# Anderson's bound from overlapping clusters, with boundary terms: 6 electrons in 5 orbitals of the molecule C=NC(=O)C#N

The molecule C₃H₂N₂O (SMILES C=NC(=O)C#N, with its heavy atoms numbered from the left). Bond lengths in Å: N2–C3 1.35; C3–O 1.21. We keep 6 electrons in 5 atom-centred combinations of RHF/6-31G orbitals, and freeze the other 36. They are 1 = sp(N2→C3), 2 = sp(C3→N2), 3 = sp(N2), 4 = p(C3), 5 = p(O). Only the Coulomb integrals (pp|qq) and the larger exchange integrals (pq|pq) are kept, and the mean field of the others is included in h. Off-diagonal elements of h that are smaller than 40 millihartree are dropped.

H = Σ h_pq E_pq + ½ Σ (pq|rs) (E_pq E_rs − δ_qr E_ps), where E_pq = a†_p↑ a_q↑ + a†_p↓ a_q↓. It is defined by these rounded integrals, in units of 10 millihartree, with h_pq = h_qp and (pq|rs) = (qp|rs) = (rs|pq). Any others are zero.
h11 = −319, h22 = −275, h33 = −282, h44 = −246, h55 = −216, h12 = −59, h13 = −7, h14 = −5, h23 = −10, h34 = −14, h45 = −19
(11|11) = 98, (11|22) = 56, (11|33) = 67, (11|44) = 41, (11|55) = 26, (22|22) = 82, (22|33) = 40, (22|44) = 64, (22|55) = 36, (33|33) = 76, (33|44) = 33, (33|55) = 21, (44|44) = 65, (44|55) = 37, (55|55) = 81
(13|13) = 6, (24|24) = 7

Proved bounds are rounded outwards, and the gaps between them come from the printed numbers. Means, estimates and other approximate numbers below are rounded one at a time, so a list of them can miss its exact total in the last digit, and one that shows as zero may just be small. The bounds and gains that are used to compare choices come from unrounded coefficients, so a proof with rounded ones can differ from them. Choices that are combined are tuned again together, so their gains do not simply add.

The aim is to bound the lowest energy E of 6 electrons from below. If H is a sum of terms H_c on small clusters, and each has the lowest level e_c, then every H_c − e_c is a sum of squares, and E ≥ Σ e_c. Let z1 = E_11 − 1 be the excess of electrons in orbital 1, S1 its spin, T12 = E_12 + E_21 a hop and P12 = (E_12² + E_21²)/2 a pair hop, and so on.

## A trial state

For an upper bound use a Gutzwiller state ψ. Start from the determinant with these molecular orbitals, given as unnormalized combinations of orbitals 1 to 5:
two electrons in each of (50, 39, 0, 0, 0), (0, 1, 50, 8, −4) and (1, −1, 0, 21, 50)
Expand it in occupations of the original orbitals, and multiply each term by g_p for every doubly occupied p, with g = (0.8, 0.95, 0.6, 0.95, 0.45).
Summing exactly over its determinants gives ⟨z⟩ ≈ (0.14, −0.14, 0.88, −0.21, 0.33) and E ≤ −1107.56.

## Making H short-ranged

Choose a few clusters so that every hop and exchange integral lies in one, preferring those whose couplings are strong and share an orbital: A = {1, 2, 3, 4} and B = {2, 3, 4, 5}. We allow at most three clusters of four orbitals, and stop sooner if an extra one would add little in that respect.
In terms of the z, H has the constant −923.5, the linear terms −83 z1 − 41.5 z2 − 86 z3 − 42 z4 − 55.5 z5, and the repulsion ½ Σ J_pq z_p z_q, with J_pq = (pp|qq) − ½ (pq|pq) for p ≠ q and J_pp = (pp|pp). An exchange integral also contributes (pq|pq)(P_pq − 2 S_p·S_q). The repulsion reaches beyond the clusters, so split it into a part that fits inside them and a long-ranged part W(z) that is a sum of squares when the charges add up to zero. The more is kept inside, the less is lost with W. Tuned numerically for clusters that share each term equally, and rounded, the part inside is
20.8 z1² + 32.9 z3² − 0.6 z4² + 26.8 z5² − 13.1 z1 z2 + 37.6 z1 z3 − 5.5 z1 z4 + 0.1 z2 z4 − 4 z2 z5 − 3.6 z3 z4 + 4.2 z3 z5 − 9.7 z4 z5
Exact elimination shows that the rest, W, is nonnegative for charges that add up to zero. So W(z − m) ≥ 0 for m = (0.1, −0.1, 0.9, −0.2, 0.3), which is near ⟨z⟩ and has the same sum as z. Dropping that square leaves W(z) − W(z − m), which has at most a constant and terms that are linear in z. Since Σ z = 1, we can also take a tuned chemical potential μ = −7.7 from every linear term and put it in the constant, which matters because the number of electrons in a cluster is not fixed. Then
H ≥ −931.669 − 54.31 z1 + 0.83 z2 − 72.76 z3 − 1.98 z4 − 35.2 z5 + 20.8 z1² + 32.9 z3² − 0.6 z4² + 26.8 z5² − 13.1 z1 z2 + 37.6 z1 z3 − 5.5 z1 z4 + 0.1 z2 z4 − 4 z2 z5 − 3.6 z3 z4 + 4.2 z3 z5 − 9.7 z4 z5 − 59 T12 − 7 T13 − 12 S1·S3 + 6 P13 − 5 T14 − 10 T23 − 14 S2·S4 + 7 P24 − 14 T34 − 19 T45

## Equal shares

Divide each term about equally among the clusters that contain it:
HA = −54.31 z1 + 0.4 z2 − 36.4 z3 − z4 + 20.8 z1² + 16.4 z3² − 0.3 z4² − 13.1 z1 z2 − 59 T12 + 37.6 z1 z3 − 7 T13 − 12 S1·S3 + 6 P13 − 5.5 z1 z4 − 5 T14 − 5 T23 + 0.1 z2 z4 − 7 S2·S4 + 3.5 P24 − 1.8 z3 z4 − 7 T34
HB = 0.43 z2 − 36.36 z3 − 0.98 z4 − 35.2 z5 + 16.5 z3² − 0.3 z4² + 26.8 z5² − 5 T23 − 7 S2·S4 + 3.5 P24 − 4 z2 z5 − 1.8 z3 z4 − 7 T34 + 4.2 z3 z5 − 9.7 z4 z5 − 19 T45

| cluster | lowest level, rounded down, with its three best numbers of electrons |
| --- | --- |
| A | −127.48 with 4 (singlet); −127.48 with 5 (doublet); −127.48 with 6 (singlet) |
| B | −51.88 with 4 (singlet); −51.81 with 5 (doublet); −51.78 with 6 (singlet) |

So E ≥ −931.669 − 127.48 − 51.88 = −1111.029.

## Where the clusters disagree

The bound can be low because we dropped a square, or because the separate ground states of the clusters fail to fit together into one state of all the electrons. To fit, they must at least agree about the orbitals that they share. We compare seven types of operator on those orbitals: charges, squared charges, products of charges, hops, spin couplings, pair hops and hops times charges, by which we mean (z_p + z_q) T_pq. Here are the means in those ground states, for up to three operators of each type, on which they differ most.

| operator | in each cluster | in ψ |
| --- | --- | --- |
| z2 | −0.16 in A, −0.89 in B | −0.14 |
| z3 | 0.62 in A, 0.82 in B | 0.88 |
| z4 | −0.63 in A, −0.23 in B | −0.21 |
| z2² | 0.46 in A, 0.89 in B | 0.44 |
| z3² | 0.65 in A, 0.83 in B | 0.88 |
| z4² | 0.65 in A, 0.39 in B | 0.40 |
| z2 z3 | −0.04 in A, −0.82 in B | −0.12 |
| T23 | −0.08 in A, 0.88 in B | 0.08 |
| S2·S3 | −0.01 in A, −0.08 in B | 0.00 |
| P23 | −0.02 in A, 0.06 in B | 0.00 |
| z2 z4 | 0.04 in A, 0.19 in B | 0.03 |
| T24 | −0.07 in A, 0.04 in B | −0.05 |
| (z2 + z4) T24 | 0.06 in A, 0.00 in B | 0.02 |
| z3 z4 | −0.65 in A, −0.22 in B | −0.27 |
| T34 | 1.49 in A, 0.58 in B | 0.75 |
| S3·S4 | −0.26 in A, −0.03 in B | −0.05 |
| P34 | 0.17 in A, 0.02 in B | 0.04 |
| (z3 + z4) T34 | 0.00 in A, 0.24 in B | 0.33 |

Adding x times an operator to one cluster and taking it from another leaves the sum unchanged. To first order it raises the bound by x times the difference of the means, so it should be added where its mean is larger. But that holds only until another level of a cluster becomes its lowest, which can be almost at once, as tuning μ tends to leave two levels nearly tied. So the means are only a guide. Even operators that aren't in H can be moved.

Here is the bound when some types of operator may be moved in the best way, with μ and the split of the repulsion tuned again each time (computed, not proved). With exactly equal shares it is about −1110.90, and all the types together would give about −1108.29. To find which of them matter, add them one at a time, best first. Stop at four, or once all the rest would gain less than 1 millihartree or 8% of the remaining gap to the upper bound. Besides rounding, two things can make a proof fall short of these bounds: its tuning favours small coefficients, and leaves W a safety margin.

Alone: charges, −1110.01; squared charges, −1110.55; products of charges, −1110.46; hops, −1108.74; spin couplings, −1110.25; pair hops, −1110.78; hops times charges, −1109.69. Take the hops.

Adding next: charges, −1108.45; squared charges, −1108.50; products of charges, −1108.37; spin couplings, −1108.60; pair hops, −1108.72; hops times charges, −1108.73. Take the products of charges.

## A second bound

Tuned again for that choice, and rounded, the part inside is
20.5 z1² + 0.2 z2² + 29.5 z3² + 0.5 z4² + 42.9 z5² − 13.3 z1 z2 + 27.1 z1 z3 − 19.4 z1 z4 − 9.2 z2 z3 − 12.2 z2 z4 − 2.3 z2 z5 − 7.2 z3 z4 + 15.1 z3 z5 + 7.6 z4 z5
Exact elimination shows that the new W is also nonnegative for charges that add up to zero. With the same m, and μ = −14.4,
H ≥ −937.212 − 40.9 z1 + 12.9 z2 − 63.8 z3 + 3.37 z4 − 44.34 z5 + 20.5 z1² + 0.2 z2² + 29.5 z3² + 0.5 z4² + 42.9 z5² − 13.3 z1 z2 + 27.1 z1 z3 − 19.4 z1 z4 − 9.2 z2 z3 − 12.2 z2 z4 − 2.3 z2 z5 − 7.2 z3 z4 + 15.1 z3 z5 + 7.6 z4 z5 − 59 T12 − 7 T13 − 12 S1·S3 + 6 P13 − 5 T14 − 10 T23 − 14 S2·S4 + 7 P24 − 14 T34 − 19 T45

Letting the hops and products of charges move, and rounding, gives
HA = −40.9 z1 + 6.5 z2 − 31.9 z3 + 1.7 z4 + 20.5 z1² + 0.1 z2² + 14.8 z3² + 0.3 z4² − 13.3 z1 z2 − 59 T12 + 27.1 z1 z3 − 7 T13 − 12 S1·S3 + 6 P13 − 19.4 z1 z4 − 5 T14 − 2.9 z2 z3 − 9.4 T23 − 13.1 z2 z4 − 0.5 T24 − 7 S2·S4 + 3.5 P24 − 2.2 z3 z4 − 4.3 T34
HB = 6.4 z2 − 31.9 z3 + 1.67 z4 − 44.34 z5 + 0.1 z2² + 14.7 z3² + 0.2 z4² + 42.9 z5² − 6.3 z2 z3 − 0.6 T23 + 0.9 z2 z4 + 0.5 T24 − 7 S2·S4 + 3.5 P24 − 2.3 z2 z5 − 5 z3 z4 − 9.7 T34 + 15.1 z3 z5 + 7.6 z4 z5 − 19 T45

| cluster | lowest level, rounded down, with its three best numbers of electrons |
| --- | --- |
| A | −122.17 with 4 (singlet); −122.15 with 5 (doublet); −122.05 with 6 (singlet) |
| B | −49.07 with 4 (singlet); −49.12 with 5 (doublet); −49.16 with 6 (singlet) |

So E ≥ −937.212 − 122.17 − 49.16 = −1108.542.

The lower bound is at most 0.99 below the upper bound. Evaluating each nonnegative part in ψ shows where that slack lies.

| part | slack |
| --- | --- |
| the dropped square W(z − m) | 0.08 |
| cluster A, above its lowest level | 0.57 |
| cluster B, above its lowest level | 0.32 |
| rounding of the total and of the rows above | 0.02 |

## Result

So, rounding outwards, −1108.55 ≤ E ≤ −1107.56 is proved for this Hamiltonian. The window is 0.99 wide (about 9.9 millihartree). Diagonalizing in floating point gives E ≈ −1108.28, which isn't part of the proof.

# The same method for H₆⁻ on a cubic lattice with spacing 1.90 Å

H₆⁻, on the sites (0,0,0), (0,0,1), (1,0,0), (1,1,0), (2,0,0), (3,0,0) of a cubic lattice with spacing 1.90 Å. We keep all 7 electrons, in 6 atom-centred combinations of ROHF/6-31G orbitals of the doublet. They are 1 = s(H1), 2 = s(H2), 3 = s(H3), 4 = s(H4), 5 = s(H5), 6 = s(H6). Only the Coulomb integrals (pp|qq) are kept, and the mean field of the others is included in h. Off-diagonal elements of h that are smaller than 40 millihartree are dropped.

H = Σ h_pq E_pq + ½ Σ (pq|rs) (E_pq E_rs − δ_qr E_ps), where E_pq = a†_p↑ a_q↑ + a†_p↓ a_q↓. It is defined by these rounded integrals, in units of 10 millihartree, with h_pq = h_qp and (pq|rs) = (qp|rs) = (rs|pq). Any others are zero.
h11 = −148, h22 = −134, h33 = −165, h44 = −144, h55 = −151, h66 = −122, h12 = −7, h13 = −7, h34 = −6, h35 = −8, h56 = −8
(11|11) = 66, (11|22) = 28, (11|33) = 27, (11|44) = 19, (11|55) = 14, (11|66) = 9, (22|22) = 62, (22|33) = 20, (22|44) = 16, (22|55) = 13, (22|66) = 9, (33|33) = 63, (33|44) = 26, (33|55) = 28, (33|66) = 14, (44|44) = 63, (44|55) = 19, (44|66) = 12, (55|55) = 66, (55|66) = 28, (66|66) = 60

The aim is to bound the lowest energy E of 7 electrons from below.

## A trial state

For an upper bound use a Gutzwiller state ψ. Start from the determinant with these molecular orbitals, given as unnormalized combinations of orbitals 1 to 6:
two electrons in each of (7, −1, 20, 16, 8, 0), (11, 20, 1, −2, −1, 0) and (−1, 1, 0, −3, 8, 20)
one up electron in (−5, 5, −11, 20, −7, 6)
Expand it in occupations of the original orbitals, and multiply each term by g_p for every doubly occupied p, with g = (0.6, 0.2, 0.5, 0.35, 0.6, 0.3).
Summing exactly over its determinants gives ⟨z⟩ ≈ (0.11, 0.06, 0.33, 0.18, 0.00, 0.32) and E ≤ −595.99.

## Making H short-ranged

Choose a few clusters so that every hop and exchange integral lies in one, preferring those whose couplings are strong and share an orbital: A = {1, 2, 3}, B = {1, 3, 5}, C = {3, 4, 5} and D = {3, 5, 6}. We allow at most four clusters of three orbitals, and stop sooner if an extra one would add little in that respect.
In terms of the z, H has the constant −582, the linear terms −18 z1 − 17 z2 − 18.5 z3 − 20.5 z4 − 16 z5 − 20 z6, and the repulsion ½ Σ J_pq z_p z_q, with J_pq = (pp|qq). The repulsion reaches beyond the clusters, so split it into a part that fits inside them and a long-ranged part W(z) that is a sum of squares when the charges add up to zero. Tuned numerically for clusters that share each term equally, and rounded, the part inside is
20.7 z1² + 19.4 z2² + 16.4 z3² + 21.4 z4² + 12.6 z5² + 20.9 z6² + 4.8 z1 z2 + 2.6 z1 z3 − 0.5 z1 z5 − 1.5 z2 z3 + 0.9 z3 z4 + 1.6 z3 z5 − 2.7 z3 z6 − 2.9 z4 z5 + 0.1 z5 z6
Exact elimination shows that the rest, W, is nonnegative for charges that add up to zero. So W(z − m) ≥ 0 for m = (0.1, 0.1, 0.3, 0.2, 0, 0.3), which is near ⟨z⟩ and has the same sum as z. Dropping that square leaves W(z) − W(z − m), which has at most a constant and terms that are linear in z. Since Σ z = 1, we can also take a tuned chemical potential μ = 13.7 from every linear term and put it in the constant, which matters because the number of electrons in a cluster is not fixed. Then
H ≥ −577.699 − 13.1 z1 − 13.71 z2 − 8.52 z3 − 15.53 z4 − 6.28 z5 − 19.03 z6 + 20.7 z1² + 19.4 z2² + 16.4 z3² + 21.4 z4² + 12.6 z5² + 20.9 z6² + 4.8 z1 z2 + 2.6 z1 z3 − 0.5 z1 z5 − 1.5 z2 z3 + 0.9 z3 z4 + 1.6 z3 z5 − 2.7 z3 z6 − 2.9 z4 z5 + 0.1 z5 z6 − 7 T12 − 7 T13 − 6 T34 − 8 T35 − 8 T56

## Equal shares

Divide each term about equally among the clusters that contain it:
HA = −6.5 z1 − 13.71 z2 − 2.1 z3 + 10.3 z1² + 19.4 z2² + 4.1 z3² + 4.8 z1 z2 − 7 T12 + 1.3 z1 z3 − 3.5 T13 − 1.5 z2 z3
HB = −6.6 z1 − 2.1 z3 − 2.1 z5 + 10.4 z1² + 4.1 z3² + 4.2 z5² + 1.3 z1 z3 − 3.5 T13 − 0.5 z1 z5 + 0.5 z3 z5 − 2.7 T35
HC = −2.1 z3 − 15.53 z4 − 2.1 z5 + 4.1 z3² + 21.4 z4² + 4.2 z5² + 0.9 z3 z4 − 6 T34 + 0.5 z3 z5 − 2.7 T35 − 2.9 z4 z5
HD = −2.22 z3 − 2.08 z5 − 19.03 z6 + 4.1 z3² + 4.2 z5² + 20.9 z6² + 0.6 z3 z5 − 2.6 T35 − 2.7 z3 z6 + 0.1 z5 z6 − 8 T56

| cluster | lowest level, rounded down, with its three best numbers of electrons |
| --- | --- |
| A | −0.97 with 2 (singlet); −7.68 with 3 (doublet); −7.65 with 4 (singlet) |
| B | −4.4 with 3 (doublet); −4.05 with 4 (singlet); 0.9 with 5 (doublet) |
| C | −6.65 with 3 (doublet); −6.67 with 4 (singlet); −1.53 with 5 (doublet) |
| D | −10.28 with 3 (doublet); −10.77 with 4 (singlet); −5.8 with 5 (doublet) |

So E ≥ −577.699 − 7.68 − 4.4 − 6.67 − 10.77 = −607.219.

## Where the clusters disagree

The bound can be low because we dropped a square, or because the separate ground states of the clusters fail to fit together into one state of all the electrons. Here are the means in those ground states, for up to three operators of each type, on which they differ most.

| operator | in each cluster | in ψ |
| --- | --- | --- |
| z1 | −0.03 in A, 0.08 in B | 0.11 |
| z3 | −0.06 in A, −0.06 in B, 0.05 in C, 0.68 in D | 0.33 |
| z5 | −0.02 in B, 0.64 in C, −0.09 in D | 0.00 |
| z1² | 0.24 in A, 0.15 in B | 0.22 |
| z3² | 0.09 in A, 0.25 in B, 0.42 in C, 0.69 in D | 0.42 |
| z5² | 0.14 in B, 0.65 in C, 0.42 in D | 0.29 |
| z1 z3 | −0.07 in A, −0.13 in B | −0.03 |
| T13 | 0.73 in A, 1.16 in B | 0.72 |
| S1·S3 | −0.17 in A, −0.41 in B | −0.07 |
| P13 | 0.06 in A, 0.11 in B | 0.03 |
| (z1 + z3) T13 | −0.08 in A, 0.03 in B | 0.34 |
| z3 z5 | −0.12 in B, −0.17 in C, −0.24 in D | −0.10 |
| T35 | 1.07 in B, 1.13 in C, 1.15 in D | 0.99 |
| S3·S5 | −0.32 in B, −0.10 in C, −0.12 in D | −0.16 |
| P35 | 0.12 in B, 0.05 in C, 0.07 in D | 0.06 |
| (z3 + z5) T35 | −0.05 in B, 0.62 in C, 0.49 in D | 0.27 |

Here is the bound when some types of operator may be moved in the best way, with μ and the split of the repulsion tuned again each time (computed, not proved). With exactly equal shares it is about −607.06, and all the types together would give about −599.44.

Alone: charges, −604.63; squared charges, −605.64; products of charges, −606.45; hops, −606.75; spin couplings, −606.39; pair hops, −606.88; hops times charges, −606.23. Take the charges.

Adding next: squared charges, −601.18; products of charges, −604.39; hops, −604.57; spin couplings, −604.01; pair hops, −604.58; hops times charges, −604.53. Take the squared charges.

Adding next: products of charges, −601.03; hops, −599.95; spin couplings, −600.72; pair hops, −600.32; hops times charges, −601.14. Take the hops.

Adding next: products of charges, −599.66; spin couplings, −599.76; pair hops, −599.82; hops times charges, −599.89. Take the products of charges.

## A second bound

Tuned again for that choice, and rounded, the part inside is
25.1 z1² + 24.4 z2² + 4.9 z3² + 20.3 z4² + 26.1 z5² + 27.5 z6² + 15 z1 z2 − 7.4 z1 z3 − 0.3 z1 z5 − 12.2 z2 z3 − 11.6 z3 z4 − 5.3 z3 z5 − 14.2 z3 z6 + 1.5 z4 z5 + 19.1 z5 z6
Exact elimination shows that the new W is also nonnegative for charges that add up to zero. With the same m, and μ = 17,
H ≥ −577.094 − 15.3 z1 − 15.82 z2 + 3.1 z3 − 14.64 z4 − 14.11 z5 − 22.84 z6 + 25.1 z1² + 24.4 z2² + 4.9 z3² + 20.3 z4² + 26.1 z5² + 27.5 z6² + 15 z1 z2 − 7.4 z1 z3 − 0.3 z1 z5 − 12.2 z2 z3 − 11.6 z3 z4 − 5.3 z3 z5 − 14.2 z3 z6 + 1.5 z4 z5 + 19.1 z5 z6 − 7 T12 − 7 T13 − 6 T34 − 8 T35 − 8 T56

Letting the charges, squared charges, hops and products of charges move, and rounding, gives
HA = −15.2 z1 − 15.82 z2 + 0.6 z3 + 24.9 z1² + 24.4 z2² + 1.2 z3² + 15 z1 z2 − 7 T12 − 7.4 z1 z3 − 6.9 T13 − 12.2 z2 z3
HB = −0.1 z1 − 0.1 z3 + 0.2 z1² + 0.1 z3² + 0.1 z5² − 0.1 T13 − 0.3 z1 z5 − 0.1 T35
HC = −0.6 z3 − 14.64 z4 − 0.3 z5 + 2.4 z3² + 20.3 z4² + 1.9 z5² − 11.6 z3 z4 − 6 T34 − 1.6 z3 z5 − 2 T35 + 1.5 z4 z5
HD = 3.2 z3 − 13.81 z5 − 22.84 z6 + 1.2 z3² + 24.1 z5² + 27.5 z6² − 3.7 z3 z5 − 5.9 T35 − 14.2 z3 z6 + 19.1 z5 z6 − 8 T56

| cluster | lowest level, rounded down, with its three best numbers of electrons |
| --- | --- |
| A | −8.12 with 3 (doublet); −8.11 with 4 (singlet); −7.3 with 5 (doublet) |
| B | −0.17 with 3 (doublet); −0.19 with 4 (singlet); −0.18 with 5 (doublet) |
| C | −5.09 with 3 (doublet); −5.09 with 4 (singlet); −4.66 with 5 (doublet) |
| D | −9.38 with 2 (singlet); −9.28 with 3 (doublet); −9.29 with 4 (singlet) |

So E ≥ −577.094 − 8.12 − 0.19 − 5.09 − 9.38 = −599.874.

The lower bound is at most 3.89 below the upper bound.

| part | slack |
| --- | --- |
| the dropped square W(z − m) | 0.43 |
| cluster A, above its lowest level | 0.91 |
| cluster B, above its lowest level | 0.10 |
| cluster C, above its lowest level | 1.58 |
| cluster D, above its lowest level | 0.86 |
| rounding of the total and of the rows above | 0.01 |

## Result

So, rounding outwards, −599.88 ≤ E ≤ −595.99 is proved for this Hamiltonian. The window is 3.89 wide (about 39 millihartree). Diagonalizing in floating point gives E ≈ −596.47, which isn't part of the proof.

# The same method for 10 electrons in 7 orbitals of dichlorodifluoromethane with its C–F3 bond stretched to 2.95 Å

Dichlorodifluoromethane (CCl₂F₂, SMILES FC(F)(Cl)Cl, with its heavy atoms numbered from the left), with its C–F3 bond stretched from 1.33 to 2.95 Å. Bond lengths in Å: C–Cl5 1.77. We keep 10 electrons in 7 atom-centred combinations of RHF/6-31G* orbitals, and freeze the other 48. They are 1 = s(F3), 2 = sp(C→Cl5), 3 = sp(Cl5→C), 4 = pz(F3), 5 = p(F3), 6 = p(C→F3), 7 = p(F3→C). Only the Coulomb integrals (pp|qq) and the larger exchange integrals (pq|pq) are kept, and the mean field of the others is included in h. Off-diagonal elements of h that are smaller than 30 millihartree are dropped.

H = Σ h_pq E_pq + ½ Σ (pq|rs) (E_pq E_rs − δ_qr E_ps), where E_pq = a†_p↑ a_q↑ + a†_p↓ a_q↓. It is defined by these rounded integrals, in units of 10 millihartree, with h_pq = h_qp and (pq|rs) = (qp|rs) = (rs|pq). Any others are zero.
h11 = −686, h22 = −279, h33 = −236, h44 = −601, h55 = −601, h66 = −257, h77 = −578, h16 = −3, h17 = −5, h23 = −33, h26 = −7, h67 = −5
(11|11) = 89, (11|22) = 17, (11|33) = 14, (11|44) = 86, (11|55) = 86, (11|66) = 19, (11|77) = 81, (22|22) = 79, (22|33) = 43, (22|44) = 17, (22|55) = 17, (22|66) = 56, (22|77) = 19, (33|33) = 63, (33|44) = 14, (33|55) = 14, (33|66) = 31, (33|77) = 15, (44|44) = 89, (44|55) = 81, (44|66) = 19, (44|77) = 76, (55|55) = 89, (55|66) = 19, (55|77) = 76, (66|66) = 57, (66|77) = 21, (77|77) = 80
(14|14) = 17, (15|15) = 17, (17|17) = 16, (26|26) = 6, (45|45) = 4, (47|47) = 4, (57|57) = 4

The aim is to bound the lowest energy E of 10 electrons from below.

## A trial state

For an upper bound use a Gutzwiller state ψ. Start from the determinant with these molecular orbitals, given as unnormalized combinations of orbitals 1 to 7:
two electrons in each of (1, 0, 0, 0, 0, 0, 0), (0, 39, 50, 0, 0, 4, 0), (0, 0, 0, 1, 0, 0, 0), (0, 0, 0, 0, 1, 0, 0) and (0, 0, −1, 0, 0, 3, 25)
Expand it in occupations of the original orbitals, and multiply each term by g_p for every doubly occupied p, with g = (0.7, 0.95, 0.7, 0.7, 0.7, 1, 0.05).
Summing exactly over its determinants gives ⟨z⟩ ≈ (1.00, −0.07, 0.10, 1.00, 1.00, −0.09, 0.07) and E ≤ −3056.92.

## Making H short-ranged

Choose a few clusters so that every hop and exchange integral lies in one, preferring those whose couplings are strong and share an orbital: A = {1, 4, 5}, B = {1, 4, 7}, C = {1, 5, 7}, D = {1, 6, 7} and F = {2, 3, 6}. We allow at most five clusters of three orbitals, and stop sooner if an extra one would add little in that respect.
In terms of the z, H has the constant −2451, the linear terms −363.5 z1 − 73.5 z2 − 73.5 z3 − 276 z4 − 276 z5 − 66.5 z6 − 262 z7, and the repulsion ½ Σ J_pq z_p z_q, with J_pq = (pp|qq) − ½ (pq|pq) for p ≠ q and J_pp = (pp|pp). An exchange integral also contributes (pq|pq)(P_pq − 2 S_p·S_q). The repulsion reaches beyond the clusters, so split it into a part that fits inside them and a long-ranged part W(z) that is a sum of squares when the charges add up to zero. Tuned numerically for clusters that share each term equally, and rounded, the part inside is
−1.5 z1² + 55.7 z2² + 52.1 z3² + 6.6 z4² + 6.6 z5² + 34.8 z6² + 4.2 z7² + 8.6 z1 z4 + 8.6 z1 z5 − 9.8 z1 z6 + 0.8 z1 z7 + 80 z2 z3 + 77.9 z2 z6 + 61.1 z3 z6 + 3.2 z4 z5 + 3.2 z4 z7 + 3.2 z5 z7 − 4.9 z6 z7
Exact elimination shows that the rest, W, is nonnegative for charges that add up to zero. So W(z − m) ≥ 0 for m = (1, −0.1, 0.1, 1, 1, −0.1, 0.1), which is near ⟨z⟩ and has the same sum as z. Dropping that square leaves W(z) − W(z − m), which has at most a constant and terms that are linear in z. Since Σ z = 3, we can also take a tuned chemical potential μ = −29 from every linear term and put it in the constant, which matters because the number of electrons in a cluster is not fixed. Then
H ≥ −2887.25 − 100.66 z1 + 10.43 z2 + 1.59 z3 − 21.62 z4 − 21.62 z5 + 32.63 z6 − 15.03 z7 − 1.5 z1² + 55.7 z2² + 52.1 z3² + 6.6 z4² + 6.6 z5² + 34.8 z6² + 4.2 z7² + 8.6 z1 z4 + 8.6 z1 z5 − 9.8 z1 z6 + 0.8 z1 z7 + 80 z2 z3 + 77.9 z2 z6 + 61.1 z3 z6 + 3.2 z4 z5 + 3.2 z4 z7 + 3.2 z5 z7 − 4.9 z6 z7 − 34 S1·S4 + 17 P14 − 34 S1·S5 + 17 P15 − 3 T16 − 5 T17 − 32 S1·S7 + 16 P17 − 33 T23 − 7 T26 − 12 S2·S6 + 6 P26 − 8 S4·S5 + 4 P45 − 8 S4·S7 + 4 P47 − 8 S5·S7 + 4 P57 − 5 T67

## Equal shares

Divide each term about equally among the clusters that contain it:
HA = −25.2 z1 − 10.8 z4 − 10.8 z5 − 0.4 z1² + 3.3 z4² + 3.3 z5² + 4.3 z1 z4 − 17 S1·S4 + 8.5 P14 + 4.3 z1 z5 − 17 S1·S5 + 8.5 P15 + 3.2 z4 z5 − 8 S4·S5 + 4 P45
HB = −25.2 z1 − 10.82 z4 − 5 z7 − 0.4 z1² + 3.3 z4² + 1.4 z7² + 4.3 z1 z4 − 17 S1·S4 + 8.5 P14 + 0.3 z1 z7 − 1.7 T17 − 10.7 S1·S7 + 5.3 P17 + 3.2 z4 z7 − 8 S4·S7 + 4 P47
HC = −25.2 z1 − 10.82 z5 − 5 z7 − 0.4 z1² + 3.3 z5² + 1.4 z7² + 4.3 z1 z5 − 17 S1·S5 + 8.5 P15 + 0.3 z1 z7 − 1.7 T17 − 10.7 S1·S7 + 5.3 P17 + 3.2 z5 z7 − 8 S5·S7 + 4 P57
HD = −25.06 z1 + 16.3 z6 − 5.03 z7 − 0.3 z1² + 17.4 z6² + 1.4 z7² − 9.8 z1 z6 − 3 T16 + 0.2 z1 z7 − 1.6 T17 − 10.6 S1·S7 + 5.4 P17 − 4.9 z6 z7 − 5 T67
HF = 10.43 z2 + 1.59 z3 + 16.33 z6 + 55.7 z2² + 52.1 z3² + 17.4 z6² + 80 z2 z3 − 33 T23 + 77.9 z2 z6 − 7 T26 − 12 S2·S6 + 6 P26 + 61.1 z3 z6

| cluster | lowest level, rounded down, with its three best numbers of electrons |
| --- | --- |
| A | −27.6 with 4 (triplet); −28.8 with 5 (doublet); −28.8 with 6 (singlet) |
| B | −28.64 with 4 (singlet); −28.96 with 5 (doublet); −28.92 with 6 (singlet) |
| C | −28.64 with 4 (singlet); −28.96 with 5 (doublet); −28.92 with 6 (singlet) |
| D | −23.31 with 3 (doublet); −29.73 with 4 (singlet); −29.81 with 5 (doublet) |
| F | −53.57 with 2 (singlet); −56.17 with 3 (doublet); −24.2 with 4 (singlet) |

So E ≥ −2887.25 − 28.8 − 28.96 − 28.96 − 29.81 − 56.17 = −3059.95.

## Where the clusters disagree

The bound can be low because we dropped a square, or because the separate ground states of the clusters fail to fit together into one state of all the electrons. The lowest levels are tied in A, so there we pick one of the ground states. Here are the means in those ground states, for up to three operators of each type, on which they differ most.

| operator | in each cluster | in ψ |
| --- | --- | --- |
| z6 | 0.03 in D, −0.08 in F | −0.09 |
| z7 | 0.01 in B, 0.01 in C, 0.97 in D | 0.07 |
| z6² | 0.03 in D, 0.10 in F | 0.12 |
| z7² | 0.01 in B, 0.01 in C, 0.97 in D | 0.08 |
| z1 z7 | 0.00 in B, 0.00 in C, 0.97 in D | 0.07 |
| T17 | 0.16 in B, 0.16 in C, −0.02 in D | 0.00 |
| (z1 + z7) T17 | 0.16 in B, 0.16 in C, −0.02 in D | 0.00 |

Here is the bound when some types of operator may be moved in the best way, with μ and the split of the repulsion tuned again each time (computed, not proved). With exactly equal shares it is about −3059.79, and all the types together would give about −3058.84.

Alone: charges, −3059.52; squared charges, −3059.44; products of charges, −3059.58; hops, −3059.66; spin couplings, −3059.76; pair hops, −3059.78; hops times charges, −3059.68. Take the squared charges.

Adding next: charges, −3058.96; products of charges, −3058.94; hops, −3059.34; spin couplings, −3059.41; pair hops, −3059.43; hops times charges, −3059.39. Take the products of charges.

## A second bound

Tuned again for that choice, and rounded, the part inside is
31.7 z2² + 27.2 z3² + 31 z4² + 31 z5² + 15.2 z6² + 24.9 z7² + 35.8 z1 z4 + 35.8 z1 z5 − 0.3 z1 z6 + 31.2 z1 z7 + 31.1 z2 z3 + 33.4 z2 z6 + 15.9 z3 z6 + 52.1 z4 z5 + 47.5 z4 z7 + 47.5 z5 z7 − 3.4 z6 z7
Exact elimination shows that the new W is also nonnegative for charges that add up to zero. With the same m, and μ = −13.5,
H ≥ −2676.197 − 175.65 z1 − 9.43 z2 − 18.34 z3 − 166.45 z4 − 166.45 z5 + 3.63 z6 − 153.52 z7 + 31.7 z2² + 27.2 z3² + 31 z4² + 31 z5² + 15.2 z6² + 24.9 z7² + 35.8 z1 z4 + 35.8 z1 z5 − 0.3 z1 z6 + 31.2 z1 z7 + 31.1 z2 z3 + 33.4 z2 z6 + 15.9 z3 z6 + 52.1 z4 z5 + 47.5 z4 z7 + 47.5 z5 z7 − 3.4 z6 z7 − 34 S1·S4 + 17 P14 − 34 S1·S5 + 17 P15 − 3 T16 − 5 T17 − 32 S1·S7 + 16 P17 − 33 T23 − 7 T26 − 12 S2·S6 + 6 P26 − 8 S4·S5 + 4 P45 − 8 S4·S7 + 4 P47 − 8 S5·S7 + 4 P57 − 5 T67

Letting the squared charges and products of charges move, and rounding, gives
HA = −43.9 z1 − 83.2 z4 − 83.2 z5 + 8.1 z1² + 13.2 z4² + 13.2 z5² + 17.9 z1 z4 − 17 S1·S4 + 8.5 P14 + 17.9 z1 z5 − 17 S1·S5 + 8.5 P15 + 52.1 z4 z5 − 8 S4·S5 + 4 P45
HB = −43.9 z1 − 83.25 z4 − 51.2 z7 − 2.1 z1² + 17.8 z4² + 0.4 z7² + 17.9 z1 z4 − 17 S1·S4 + 8.5 P14 + 3.2 z1 z7 − 1.7 T17 − 10.7 S1·S7 + 5.3 P17 + 47.5 z4 z7 − 8 S4·S7 + 4 P47
HC = −43.9 z1 − 83.25 z5 − 51.2 z7 − 2.1 z1² + 17.8 z5² + 0.4 z7² + 17.9 z1 z5 − 17 S1·S5 + 8.5 P15 + 3.2 z1 z7 − 1.7 T17 − 10.7 S1·S7 + 5.3 P17 + 47.5 z5 z7 − 8 S5·S7 + 4 P57
HD = −43.95 z1 + 1.8 z6 − 51.12 z7 − 3.9 z1² + 14 z6² + 24.1 z7² − 0.3 z1 z6 − 3 T16 + 24.8 z1 z7 − 1.6 T17 − 10.6 S1·S7 + 5.4 P17 − 3.4 z6 z7 − 5 T67
HF = −9.43 z2 − 18.34 z3 + 1.83 z6 + 31.7 z2² + 27.2 z3² + 1.2 z6² + 31.1 z2 z3 − 33 T23 + 33.4 z2 z6 − 7 T26 − 12 S2·S6 + 6 P26 + 15.9 z3 z6

| cluster | lowest level, rounded down, with its three best numbers of electrons |
| --- | --- |
| A | −78.57 with 4 (singlet); −87.9 with 5 (doublet); −87.9 with 6 (singlet) |
| B | −93.67 with 4 (singlet); −93.67 with 5 (doublet); −93.65 with 6 (singlet) |
| C | −93.67 with 4 (singlet); −93.67 with 5 (doublet); −93.65 with 6 (singlet) |
| D | −51.53 with 4 (singlet); −51.56 with 5 (doublet); −37.97 with 6 (singlet) |
| F | −55.35 with 2 (singlet); −56.23 with 3 (doublet); −55.44 with 4 (singlet) |

So E ≥ −2676.197 − 87.9 − 93.67 − 93.67 − 51.56 − 56.23 = −3059.227.

The lower bound is at most 2.31 below the upper bound.

| part | slack |
| --- | --- |
| the dropped square W(z − m) | 0.45 |
| cluster A, above its lowest level | 0.00 |
| cluster B, above its lowest level | 0.12 |
| cluster C, above its lowest level | 0.12 |
| cluster D, above its lowest level | 0.88 |
| cluster F, above its lowest level | 0.72 |
| rounding of the total and of the rows above | 0.02 |

## Result

So, rounding outwards, −3059.23 ≤ E ≤ −3056.92 is proved for this Hamiltonian. The window is 2.31 wide (about 23 millihartree). Diagonalizing in floating point gives E ≈ −3057.45, which isn't part of the proof.